The best order of 4 unequal parallel dipoles in a quartic well

4 classical particles move on the x axis: 2 of kind A (moment q = 2, trap energy 0.5x⁴), 1 of kind B (moment q = 4, trap energy x⁴) and 1 of kind C (moment q = 9, trap energy 2.25x⁴). A pair at distance r adds qq′/r³. Find the order in the ground state, and enclose its energy E₀.

Bounds, including the cost of other orders, are rounded outwards (lower ones down, upper ones up), and the closest rival's energy down and its slack up. Percentages come from the printed bounds.

In a fixed order each pair energy is convex in x′ − x, so it lies above its tangent at trial positions, a constant force 3qq′/r⁴. The particles then decouple. With G the net force on one from the others, minimizing qx⁴/4 − Gx gives E ≥ E_trial − Σ [qx⁴/4 − Gx + ¾(G⁴/q)^(1/3)] for that whole order. Take ABCA at −2.02, −0.9, 0.67, 2.02. For each later particle, a row gives the distance, the pair energy and the force on that particle.
A₁ | 1.12, 5.69424, 15.252 | 2.69, 0.92473, 1.031 | 4.04, 0.06066, 0.045
B₂ | 1.57, 9.30258, 17.776 | 2.92, 0.32132, 0.33
C₃ | 1.35, 7.31596, 16.258
particle | G | qx³ | slack
A₁ | −16.328 | −16.485 | 0.00050
B₂ | −2.854 | −2.916 | 0.00020
C₃ | 2.549 | 2.707 | 0.0010
A₄ | 16.633 | 16.485 | 0.00045
The rows' pair energies sum to 6.67963 + 9.6239 + 7.31596, and the trap adds 17.75916. The minimum for ABCA is therefore in [41.3764, 41.3787].

trial for ABCA | lower | upper | gap/E₀
equal spacing 1.3 from −2.05, matched to the equilibrium | 12 | 45 | 80%
equilibrium rounded to 0.1 | 38.7 | 41.5 | 6.8%
equilibrium rounded to 0.01 | 41.3764 | 41.3787 | 0.0056%
equilibrium rounded to 0.001 | 41.378112 | 41.378142 | 7.3×10⁻⁵%

The closest rival, ACAB, taken at −2.05, −0.71, 0.62, 1.71, has the unbalanced forces 0.126, −0.437, 0.015, 0.27, so it can't go below its energy less its slack, 42.236 − 0.009 = 42.227. Certifying all 6 orders (up to reflection) at their equilibria, in interval arithmetic, took under 0.01 s.
rank | order | spacings | E, at least
1 | ABCA | 1.12, 1.57, 1.35 | 41.378137
2 | ACAB | 1.34, 1.33, 1.09 | 42.235
3 | ABAC | 1.08, 1.07, 1.30 | 42.89
4 | AACB | 0.94, 1.32, 1.53 | 43.49
5 | AABC | 0.92, 1.06, 1.51 | 43.88
6 | BAAC | 1.04, 0.89, 1.27 | 44.87
The first equilibrium's energy is at most 41.378138. So 41.378137 ≤ E₀ ≤ 41.378138, and the ground state is ABCA. Any inequivalent order costs at least 0.85 more, about 2.1% of E₀.